A ground-state mean from energy bounds: a multi-spin Ising model in a transverse field on an infinite decorated chain of three sites per cell

Each site has a spin ½ with Pauli matrices X, Y, Z, and a string is a product of these. H is the sum of h over all shifts of the site numbers by multiples of 3. Its ground-state energy is e₀ for each copy of h. Enclose ⟨O⟩ in any ground state that those shifts leave unchanged, for
  (a) h = −2Z₂Z₃Z₅Z₆ − 4X₁ − 3X₂ − 2X₃
    O = X₁ + X₂ + X₃
  (b) h = Z₂Z₃Z₅Z₆ − 5X₁ − 5X₂ − 5X₃
    O = −Z₂Z₃Z₅Z₆
  (c) h = 2Z₂Z₃Z₅Z₆ − 3X₁ − 3X₂ − 3X₃
    O = X₃

Bounds are rounded outwards (lower ones down, upper ones up). Percentages come from the rounded numbers as printed.

(a) For an upper bound, start from the state with X₁ = X₂ = X₃ = X₄ = X₅ = X₆ = 1, repeated every six sites. With c = cos θ and s = sin θ, U = exp(iθG/2) has U†PU = cP + i·sPG if P anticommutes with G. Apply U, with all its repeats, in turn for
  G = Z₅Z₆Y₈Z₉, c₁ = 40/41, s₁ = 9/41
  G = Y₂Z₃Z₅Z₆, c₂ = 40/41, s₂ = 9/41
Only products of the fixed strings have nonzero means in the starting state, so ⟨Z₂Z₃Z₅Z₆⟩ = c₁s₂ = 360/1681, ⟨X₁⟩ = ⟨X₄⟩ = 1, ⟨X₂⟩ = ⟨X₃⟩ = ⟨X₅⟩ = ⟨X₆⟩ = c₁c₂ = 1600/1681, ⟨Z₅Z₆Z₈Z₉⟩ = s₁c₂ = 360/1681. The terms of h and of its shift by 3 give e₀ ≤ [−2·(360/1681) − 4 − 3·(1600/1681) − 2·(1600/1681) − 2·(360/1681) − 4 − 3·(1600/1681) − 2·(1600/1681)]/2 ≤ −9.1873.

From here on, consider only states that H's shifts leave unchanged, so that a string and its shifts have the same mean. If K = h + λO has ⟨K⟩ ≥ L in every such state, then in a ground state λ⟨O⟩ is at least L minus the trial energy.

For λ = 1, K = −2Z₂Z₃Z₅Z₆ − 3X₁ − 2X₂ − X₃. On any set of mutually anticommuting strings P, Σ⟨P⟩² ≤ 1, because the operator Σ⟨P⟩P has the mean Σ⟨P⟩² and squares to that same number. These inequalities can be added with weights. The weighted sets
  5 × {X₁}
  4 × {Z₂Z₃Z₅Z₆, X₂}
  2 × {Z₂Z₃Z₅Z₆, X₃}
add up to 6⟨Z₂Z₃Z₅Z₆⟩² + 5⟨X₁⟩² + 4⟨X₂⟩² + 2⟨X₃⟩² ≤ 11. By Cauchy–Schwarz, with each squared coupling divided by its coefficient in that sum,
  ⟨K⟩² ≤ 11·(4/6 + 9/5 + 4/4 + 1/2) = 1309/30,
so ⟨O⟩ ≥ (−√(1309/30) + 9.1873) ≥ 2.581.

For λ = −4, K = −2Z₂Z₃Z₅Z₆ − 8X₁ − 7X₂ − 6X₃. The weighted sets
  7 × {X₁}
  6 × {Z₂Z₃Z₅Z₆, X₂}
  5 × {Z₂Z₃Z₅Z₆, X₃}
add up to 11⟨Z₂Z₃Z₅Z₆⟩² + 7⟨X₁⟩² + 6⟨X₂⟩² + 5⟨X₃⟩² ≤ 18. By Cauchy–Schwarz,
  ⟨K⟩² ≤ 18·(4/11 + 64/7 + 49/6 + 36/5) = 172371/385,
so ⟨O⟩ ≤ (√(172371/385) − 9.1873)/4 ≤ 2.994.

Hence 2.581 ≤ ⟨O⟩ ≤ 2.994, which is 6.9% of [−3, 3]. Numerically (uncertified, on a ring of 12 sites) ⟨O⟩ ≈ 2.907.

(b) For an upper bound, take the state with X₁ = X₂ = X₃ = 1, repeated every three sites. Only products of the fixed strings have nonzero means, so ⟨Z₂Z₃Z₅Z₆⟩ = 0. This gives ⟨h⟩ = −5 − 5 − 5 = −15.

For λ = 1, K = −5X₁ − 5X₂ − 5X₃. The weighted sets
  1 × {X₁}
  1 × {X₂}
  1 × {X₃}
add up to ⟨X₁⟩² + ⟨X₂⟩² + ⟨X₃⟩² ≤ 3. By Cauchy–Schwarz,
  ⟨K⟩² ≤ 3·(25 + 25 + 25) = 225,
so ⟨O⟩ ≥ (−√225 + 15) ≥ 0.000.

For λ = −1, K = 2Z₂Z₃Z₅Z₆ − 5X₁ − 5X₂ − 5X₃. The weighted sets
  1 × {X₁}
  1 × {Z₂Z₃Z₅Z₆, X₂}
  1 × {Z₂Z₃Z₅Z₆, X₃}
add up to 2⟨Z₂Z₃Z₅Z₆⟩² + ⟨X₁⟩² + ⟨X₂⟩² + ⟨X₃⟩² ≤ 3. By Cauchy–Schwarz,
  ⟨K⟩² ≤ 3·(4/2 + 25 + 25 + 25) = 231,
so ⟨O⟩ ≤ (√231 − 15) ≤ 0.199.

Hence 0.000 ≤ ⟨O⟩ ≤ 0.199, which is 10% of [−1, 1]. Numerically ⟨O⟩ ≈ 0.050.

(c) For an upper bound, start from the state with X₁ = X₂ = X₃ = X₄ = X₅ = X₆ = 1, repeated every six sites. Apply U, with all its repeats, in turn for
  G = Z₅Z₆Y₈Z₉, c₁ = 40/41, s₁ = −9/41
  G = Y₂Z₃Z₅Z₆, c₂ = 40/41, s₂ = −9/41
Then ⟨Z₂Z₃Z₅Z₆⟩ = c₁s₂ = −360/1681, ⟨X₁⟩ = ⟨X₄⟩ = 1, ⟨X₂⟩ = ⟨X₃⟩ = ⟨X₅⟩ = ⟨X₆⟩ = c₁c₂ = 1600/1681, ⟨Z₅Z₆Z₈Z₉⟩ = s₁c₂ = −360/1681. The terms of h and of its shift by 3 give e₀ ≤ [2·(−360/1681) − 3 − 3·(1600/1681) − 3·(1600/1681) + 2·(−360/1681) − 3 − 3·(1600/1681) − 3·(1600/1681)]/2 ≤ −9.1392.

For λ = 3, K = 2Z₂Z₃Z₅Z₆ − 3X₁ − 3X₂. The weighted sets
  4 × {X₁}
  5 × {Z₂Z₃Z₅Z₆, X₂}
add up to 5⟨Z₂Z₃Z₅Z₆⟩² + 4⟨X₁⟩² + 5⟨X₂⟩² ≤ 9. By Cauchy–Schwarz,
  ⟨K⟩² ≤ 9·(4/5 + 9/4 + 9/5) = 873/20,
so ⟨O⟩ ≥ (−√(873/20) + 9.1392)/3 ≥ 0.844.

From above we keep the trivial ⟨O⟩ ≤ 1.

Hence 0.844 ≤ ⟨O⟩ ≤ 1.000, which is 7.8% of [−1, 1]. Numerically ⟨O⟩ ≈ 0.969.